Testing the harmonic approximation for a quartic single well

(a) A particle on the line has H = −d²/dx² + V with V = 4x⁴ + 2x³ (ħ²/2m = 1). E₀ is its lowest energy. Let C be the estimate of E₀ from the harmonic approximation at the minimum of V. Prove or refute the claim E₀ ≥ C.
(b) As in (a), with V = 4x⁴ + 4x³.
(c) As in (a), with V = 4x⁴ + 9x³.

Bounds are rounded outwards (lower ones down, upper ones up), and in the proof C is rounded towards E₀. Gaps and percentages come from the rounded numbers as printed.

(a) V has its least value −27/1024 at x = −3/8, where its second derivative in x is 9/4. So C = −27/1024 + √(9/8) = 3√2/4 − 27/1024 < 1.035.

For real W(x), integrating ‖ψ′ + Wψ‖² by parts gives H = A†A + U, with A = d/dx + W and U = V + W′ − W². As A†A ≥ 0, E₀ ≥ inf U, and a number lies under U if the difference can be written with no negative term. With W = bx + a, U = 4x⁴ + 2x³ − b²x² − 2abx + b − a², and inf U is largest near a = 0.209 and b = 1.51. For W = 3x/2 + 1/5,
  W′ = 3/2 and W² = 9x²/4 + 3x/5 + 1/25
  U = 4x⁴ + 2x³ − 9x²/4 − 3x/5 + 73/50
  U − 21/20 = 4x⁴ + 2x³ − 9x²/4 − 3x/5 + 41/100 = (x + 7/10)²[4(x − 9/20)² + 37/1900] + (1/1900)(x + 13/5)² ≥ 0
so E₀ ≥ 21/20 = 1.05. That exceeds C, so the claim is true here.

Upper bound. The mean energy of any trial state is at least E₀. Take ψ = φ = e^(−7(x + 1/6)²/6), so that ψ′/φ = −7x/3 − 7/18. Averaging over the normalized φ², x is Gaussian with mean −1/6 and variance 3/14, so ⟨x⟩ = −1/6, ⟨x²⟩ = 61/252, ⟨x³⟩ = −169/1512 and ⟨x⁴⟩ = 11065/63504. Then
  kinetic = ⟨49x²/9 + 49x/27 + 49/324⟩ = 427/324 − 49/162 + 49/324 = 7/6
  potential = ⟨4x⁴ + 2x³⟩ = 11065/15876 − 169/756 = 1879/3969
and E₀ ≤ 7/6 + 1879/3969 = 13019/7938 < 1.641.

So 1.050 ≤ E₀ ≤ 1.641, a gap of 36% of the zero-point energy (1.62). Numerically (uncertified) E₀ ≈ 1.5933. On the same scale the lower bound misses it by 34%, and the upper by 2.9%. C ≈ 1.0343 lies below the numerical E₀ by 35% of that scale.

(b) V has its least value −27/64 at x = −3/4, where its second derivative in x is 9. So C = −27/64 + √(9/2) = 3√2/2 − 27/64 > 1.69.

Take ψ = φ = e^(−(x + 1/3)²), so that ψ′/φ = −2x − 2/3. Averaging over the normalized φ², x is Gaussian with mean −1/3 and variance 1/4, so ⟨x⟩ = −1/3, ⟨x²⟩ = 13/36, ⟨x³⟩ = −31/108 and ⟨x⁴⟩ = 475/1296. Then
  kinetic = ⟨4x² + 8x/3 + 4/9⟩ = 13/9 − 8/9 + 4/9 = 1
  potential = ⟨4x⁴ + 4x³⟩ = 475/324 − 31/27 = 103/324
and E₀ ≤ 1 + 103/324 = 427/324 < 1.32. That is less than C, so the claim is false.

A valid lower bound. With W = bx + a, U = 4x⁴ + 4x³ − b²x² − 2abx + b − a², and inf U is largest near a = 0.518 and b = 1.31. For W = x + 1/2,
  W′ = 1 and W² = x² + x + 1/4
  U = 4x⁴ + 4x³ − x² − x + 3/4
  U − 1/2 = 4x⁴ + 4x³ − x² − x + 1/4 = 4(x² + x/2 − 1/4)² ≥ 0
so E₀ ≥ 1/2 = 0.5.

So 0.50 ≤ E₀ ≤ 1.32, a gap of 49% of the zero-point energy (1.68). Numerically (uncertified) E₀ ≈ 1.256. On the same scale the lower bound misses it by 45%, and the upper by 3.8%. C ≈ 1.699 lies above the numerical E₀ by 26% of that scale.

(c) V has its least value −177147/16384 at x = −27/16, where its second derivative in x is 729/16. So C = −177147/16384 + √(729/32) > −6.04.

Take ψ = φ = e^(−2(x + 3/2)²), so that ψ′/φ = −4x − 6. Averaging over the normalized φ², x is Gaussian with mean −3/2 and variance 1/8, so ⟨x⟩ = −3/2, ⟨x²⟩ = 19/8, ⟨x³⟩ = −63/16 and ⟨x⁴⟩ = 435/64. Then
  kinetic = ⟨16x² + 48x + 36⟩ = 38 − 72 + 36 = 2
  potential = ⟨4x⁴ + 9x³⟩ = 435/16 − 567/16 = −33/4
and E₀ ≤ 2 − 33/4 = −25/4 = −6.25. That is less than C, so the claim is false.

A valid lower bound. With W = bx² + a, U = (4 − b²)x⁴ + 9x³ − 2abx² + 2bx − a², and inf U is largest near a = 2.68 and b = −1.08. For W = 8/3 − x²,
  W′ = −2x and W² = x⁴ − 16x²/3 + 64/9
  U = 3x⁴ + 9x³ + 16x²/3 − 2x − 64/9
  U + 15/2 = 3x⁴ + 9x³ + 16x²/3 − 2x + 7/18 = 3(x² + 3x/2 − 1/4)² + (1/12)(x + 3/2)² + 1/72 ≥ 0
so E₀ ≥ −15/2 = −7.5.

So −7.50 ≤ E₀ ≤ −6.25, a gap of 28% of the zero-point energy (4.43). Numerically (uncertified) E₀ ≈ −6.381. On the same scale the lower bound misses it by 25%, and the upper by 3.0%. C ≈ −6.039 lies above the numerical E₀ by 7.7% of that scale.